Lattice gas on the lattice of corner-sharing octahedra, with a hard core, V₂, V₂′, V₃ and V₄

The infinite lattice of corner-sharing octahedra consists of the integer points (x, y, z) with exactly one odd coordinate, with metric R² = x² + y² + z². Each site has an occupation n = 0 or 1, and H = Σ V nᵢnⱼ, counting each pair once, with couplings labelled by symmetry class. No two particles may form a pair of class 1.

class | R² | example | pairs per site
1 | 2 | (1,0,0) to (0,1,0) | 4
2 | 4 | (0,1,0) to (2,1,0), ends share 2 class-1 neighbours | 2
2′ | 4 | (−1,0,0) to (1,0,0), ends share 4 class-1 neighbours | 1
3 | 6 | (2,1,0) to (0,0,1) | 8
4 | 8 | (−1,0,0) to (1,2,0), a site at its midpoint | 4

Bound the least energy per site E₀ at each density θ from 0 to close packing, for (V₂, V₂′, V₃, V₄) = (5, −2, 3, 4), (10, −4, 3, 1), (10, −7, 11, 5), (6, 4, −1, −1), (20, −12, 3, −4) and (6, 1, 5, 1).

With spatial averages θ = ⟨n⟩ and P = ⟨nᵢnⱼ⟩, the energy per site is E = 2V₂P₂ + V₂′P₂′ + 8V₃P₃ + 4V₄P₄. An inequality that holds in every state of a small cluster can be averaged over all the cluster's symmetry images. That makes it a linear constraint on these moments in any configuration, periodic or not. Below, a, b, c, … are the values on a cluster's sites, in order, and brackets give the classes of their pairs. Coexisting domains of two structures attain the chord between their points (θ, E). Kanamori's method proves a chord to be E₀ by writing E minus the chord as a sum of nonnegative terms.

For (5, −2, 3, 4), E = 10P₂ − 2P₂′ + 24P₃ + 16P₄. A search of periodic cells suggests these structures, with moments (θ, P₂, P₂′, P₃, P₄):
I: the empty lattice; (0, 0, 0, 0, 0); E = 0
II: particles only where y + z ≡ 0 mod 4 (6-site cell, space group P4/mmm); (1/6, 0, 1/6, 0, 0); E = −1/3
III: particles only at (2,1,0), (2,3,0), (0,0,1), (1,2,2), (3,2,2), (0,0,3), with periods (4,0,0), (0,4,0), (0,0,4) (24-site cell, space group Pm-3n); (1/4, 0, 1/4, 1/8, 0); E = 5/2
IV: particles only where 2x + z ≡ 0 mod 4 (6-site cell, space group P4₂/mmc); (1/3, 1/6, 1/3, 1/6, 1/6); E = 23/3

On the right triangle a (−1,0,0), b (1,0,0), c (1,2,0) [bc in class 2; ab in 2′; ac in 4], the integer N = a−b+c has ⟨N⟩ = θ and ⟨N²⟩ = 3θ − 2P₂ − 2P₂′ + 2P₄, so N(N−1) ≥ 0 gives L₁ = θ − P₂ − P₂′ + P₄ ≥ 0.
Chord I–II is exact, as E + 2θ = 2L₁ + 12P₂ + 24P₃ + 14P₄ ≥ 0.
On the 6-site cluster a (0,0,−1), b (1,0,0), c (0,1,0), d (2,1,0), e (1,2,0), f (2,0,1) [ab, ac, bc, bd, bf, ce, de, df excluded; be, cd in 2; ad, ae, cf, ef in 3; af in 4], N = a+b+c+d+e+f has ⟨N⟩ = 6θ and ⟨N²⟩ = 6θ + 4P₂ + 8P₃ + 2P₄, so (N−1)(N−2) ≥ 0 gives L₂ = 1 − 6θ + 2P₂ + 4P₃ + P₄ ≥ 0.
Chord II–III is exact, as E − (34θ − 6) = 2L₁ + 6L₂ + 8P₄ ≥ 0.
On (2,1,0), (1,2,0), (0,0,1) [ab excluded; ac, bc in 3], (a+b−c)(a+b−c−1) ≥ 0 gives L₃ = θ − 2P₃ ≥ 0.
On a (0,0,−1), b (0,−1,0), c (1,0,0), d (2,1,0), e (2,0,1) [ab, ac, bc, cd, ce, de excluded; ad, be in 3; ae, bd in 4], N = a+b+c+d+e has ⟨N⟩ = 5θ and ⟨N²⟩ = 5θ + 4P₃ + 4P₄, so (N−1)(N−2) ≥ 0 gives L₄ = 1 − 5θ + 2P₃ + 2P₄ ≥ 0.
On a (1,0,0), b (0,1,0), c (2,1,0), d (0,0,1), e (2,0,1) [ab, ac, ad, ae, bd, ce excluded; bc, de in 2; be, cd in 3], N = a+b+c+d+e has ⟨N⟩ = 5θ and ⟨N²⟩ = 5θ + 4P₂ + 4P₃, so (N−1)(N−2) ≥ 0 gives L₅ = 1 − 5θ + 2P₂ + 2P₃ ≥ 0.
Chord III–IV is exact, as E − (62θ − 13) = 2L₁ + L₃ + 7L₄ + 6L₅ ≥ 0.
On (−1,0,0), (1,2,0), (0,0,1) [ac excluded; bc in 3; ab in 4], (a−b+c)(a−b+c−1) ≥ 0 gives L₆ = θ − P₃ − P₄ ≥ 0.
Also 1/3 − θ = (1/3)L₄ + (2/3)L₆, so IV is close-packed.

So at chemical potential μ the ground state has θ = 1/6 for −2 < μ < 34 and θ = 1/4 for 34 < μ < 62. A linear program at fixed θ also bounds E₀, starting from the range that the one-site moment leaves each term alone (Fréchet's inequalities). The table gives its bound at the θ of II, III and IV as larger clusters are admitted, and the worst gap there, relative to |E| = 23/3 of IV.

θ | 1/6 | 1/4 | 1/3 | gap
each term alone (Fréchet) | −1/3 | −1/2 | −2/3 | 109%
plus L on ≤ 3 sites | −1/3 | −1/2 | −2/3 | 109%
plus L on ≤ 5 sites | −1/3 | 5/2 | 23/3 | 0
plus L on ≤ 6 sites | −1/3 | 5/2 | 23/3 | 0

For (10, −4, 3, 1), E = 20P₂ − 4P₂′ + 24P₃ + 4P₄. The candidates are:
I: θ = 0, E = 0
II: θ = 1/6, E = −2/3
III: θ = 1/4, E = 2
V: particles only where x ≡ 1 mod 2 (3-site cell, space group P4/mmm); (1/3, 1/3, 1/3, 0, 1/3); E = 20/3

Chord I–II is exact, as E + 4θ = 4L₁ + 24P₂ + 24P₃ ≥ 0.
On the sites of L₁, (b+c−a)(b+c−a−1) ≥ 0 gives L₇ = θ + P₂ − P₂′ − P₄ ≥ 0.
Chord II–III is exact, as E − (32θ − 6) = 6L₂ + 4L₇ + 4P₂ + 2P₄ ≥ 0.
Chord III–V is exact, as E − (56θ − 12) = 4L₄ + 8L₅ + 4L₇ ≥ 0.
So θ = 1/6 for −4 < μ < 32 and θ = 1/4 for 32 < μ < 56. At θ = 1/3 the linear program's bound, with Fréchet's inequalities always kept, drops from 20/3 to 16/3 without L₅. No other single L matters there.

For (10, −7, 11, 5), E = 20P₂ − 7P₂′ + 88P₃ + 20P₄. The candidates are:
I: θ = 0, E = 0
II: θ = 1/6, E = −7/6
V: θ = 1/3, E = 11

Chord I–II is exact, as E + 7θ = 7L₁ + 27P₂ + 88P₃ + 13P₄ ≥ 0.
Chord II–V is exact, as E − (73θ − 40/3) = (41/6)L₁ + (40/3)L₂ + (1/6)L₇ + (104/3)P₃ ≥ 0.
So θ = 1/6 for −7 < μ < 73.

For (6, 4, −1, −1), E = 12P₂ + 4P₂′ − 8P₃ − 4P₄. The candidates are:
I: θ = 0, E = 0
VI: particles only at (1,0,0), with periods (2,2,0), (2,0,2), (0,2,2) (6-site cell, space group I4/mmm); (1/6, 0, 0, 0, 1/6); E = −2/3
VII: particles only at (0,0,−1), (2,1,0), (0,3,0), (0,0,1), (1,2,2), (3,2,2), with periods (4,0,0), (2,4,0), (2,0,4) (24-site cell, space group I4/mcm); (1/4, 0, 1/6, 1/8, 1/24); E = −1/2
IV: θ = 1/3, E = 4/3

On a (0,0,−1), b (0,−1,0), c (−1,0,0), d (2,1,0), e (1,2,0), f (0,0,1), g (2,0,1), add these lines, whose means follow the arrows:
  3e + d → 4θ
  2fg → 2P₂
  af → P₂′
  −(ad + ae + df) − 2eg − 3ef → −8P₃
  −bd − 3ce → −4P₄
  2cg − (be + cd) → 0, in a further class 5, with R² = 10
Over 30 allowed states the least sum is 0, so L₈ = 4θ + 2P₂ + P₂′ − 8P₃ − 4P₄ ≥ 0.
Chord I–VI is exact, as E + 4θ = L₈ + 10P₂ + 3P₂′ ≥ 0.
On the regular octahedron a (0,0,−1), b (0,−1,0), c (−1,0,0), d (1,0,0), e (0,1,0), f (0,0,1) [ab, ac, ad, ae, bc, bd, bf, ce, cf, de, df, ef excluded; af, be, cd in 2′], N = a+b+c+d+e+f has ⟨N⟩ = 6θ and ⟨N²⟩ = 6θ + 6P₂′, so (N−1)(N−2) ≥ 0 gives L₉ = 1 − 6θ + 3P₂′ ≥ 0.
Chord VI–VII is exact, as E − (2θ − 1) = L₈ + L₉ + 10P₂ ≥ 0.
Chord VII–IV is exact, as E − (22θ − 6) = 5L₃ + 5L₅ + L₈ + L₉ ≥ 0.
So θ = 1/6 for −4 < μ < 2 and θ = 1/4 for 2 < μ < 22. At θ = 1/3 the linear program's bound drops from 4/3 to 8/9 without L₉. No other single L matters there.

For (20, −12, 3, −4), E = 40P₂ − 12P₂′ + 24P₃ − 16P₄. The candidates are:
I: θ = 0, E = 0
VI: θ = 1/6, E = −8/3
III: θ = 1/4, E = 0
V: θ = 1/3, E = 4

Chord I–VI is exact, as E + 16θ = 16L₇ + 24P₂ + 4P₂′ + 24P₃ ≥ 0.
On a (1,0,0), b (0,1,0), c (2,1,0), d (1,2,0), e (0,0,1), f (2,0,1) [ab, ac, ae, af, bd, be, cd, cf excluded; ad, bc, ef in 2; bf, ce, de, df in 3], N = a+b+c+d+e+f has ⟨N⟩ = 6θ and ⟨N²⟩ = 6θ + 6P₂ + 8P₃, so (N−1)(N−2) ≥ 0 gives L₁₀ = 1 − 6θ + 3P₂ + 4P₃ ≥ 0.
On a (0,−1,0), b (−1,0,0), c (1,0,0), d (0,1,0), e (2,1,0), f (1,2,0), g (0,0,1), k (2,0,1), add:
  a − (c + d + e + g + k) → −4θ
  2de + cf + gk → 4P₂
  −ad → −P₂′
  dk + eg → 2P₃
  −(ae + bf) → −2P₄
  bk − af → 0, in class 5
Over 30 allowed states the least sum is −1, so L₁₁ = 1 − 4θ + 4P₂ − P₂′ + 2P₃ − 2P₄ ≥ 0.
Chord VI–III is exact, as E − (32θ − 8) = 8L₇ + 4L₁₀ + 4L₁₁ + 4P₂ ≥ 0.
Chord III–V is exact, as E − (48θ − 12) = (8/5)L₁ + (8/5)L₄ + (52/5)L₁₁ ≥ 0.
So θ = 1/6 for −16 < μ < 32 and θ = 1/4 for 32 < μ < 48.

For (6, 1, 5, 1), E = 12P₂ + P₂′ + 40P₃ + 4P₄. The candidates are:
I: θ = 0, E = 0
VIII: particles only at (1,0,−2), (0,3,0), (0,0,1), (2,3,2), (0,3,4), with periods (4,0,0), (2,6,0), (2,0,6) (54-site cell, space group P-1); (5/54, 0, 0, 0, 0); E = 0
IX: particles only at (2,1,−2), (0,0,1), (−2,2,1), (2,2,1), (0,4,1), (1,0,4), (3,0,4), (2,3,4), with periods (4,4,0), (4,−4,0), (4,0,6) (72-site cell, space group I4/mcm); (1/9, 0, 1/36, 0, 0); E = 1/36
II: θ = 1/6, E = 1/6
X: particles only at (0,1,0), (0,3,0), (0,1,2), with periods (2,2,2), (2,−2,2), (−2,2,2) (12-site cell, space group I4/mmm); (1/4, 1/6, 1/6, 0, 1/6); E = 17/6
V: θ = 1/3, E = 17/3

Chord I–VIII is exact, as E = 12P₂ + P₂′ + 40P₃ + 4P₄ ≥ 0.
On a cluster of 21 sites, optimized weights (not listed), checked on all 3,448 allowed states, give L₁₂ = 5 − 48θ + 48P₂ + 18P₂′ + 108P₃ + 24P₄ ≥ 0.
Chord VIII–IX is not proved: E − ((3/2)θ − 5/32) = (1/32)L₁₂ + (21/2)P₂ + (7/16)P₂′ + (293/8)P₃ + (13/4)P₄ ≥ 0 falls 5/288 short, at moments (5/48, 0, 0, 0, 0) for which no structure was found.
Chord IX–II is not proved: E − ((5/2)θ − 25/96) = (5/96)L₁₂ + (19/2)P₂ + (1/16)P₂′ + (275/8)P₃ + (11/4)P₄ ≥ 0 falls 1/96 short.
On a (0,−1,0), b (2,−1,0), c (1,0,0), d (0,1,0), e (2,1,0), f (0,0,1), g (2,0,1), k (1,0,2), add:
  −2(a + b + d + e) − 3(c + f + g + k) → −20θ
  3(ck + fg) + ab + de → 8P₂
  ad + be → 2P₂′
  2(ag + ak + bf + bk + dg + dk + ef + ek) → 16P₃
  ae + bd → 2P₄
Over 43 allowed states the least sum is −3, so L₁₃ = 3 − 20θ + 8P₂ + 2P₂′ + 16P₃ + 2P₄ ≥ 0.
Chord II–X is exact, as E − (32θ − 31/6) = 3L₂ + (2/3)L₁₀ + (1/2)L₁₃ + (52/3)P₃ ≥ 0.
Chord X–V is exact, as E − (34θ − 17/3) = 4L₂ + (1/3)L₉ + (4/3)L₁₀ + (56/3)P₃ ≥ 0.
So θ = 1/4 for 32 < μ < 34. This leaves out the structures next to an unproved chord. At θ = 1/3 the linear program's bound drops from 17/3 to 11/2 without L₉. No other single L matters there.

The searches whose results were kept took 1 s, with candidate clusters and inequalities already listed.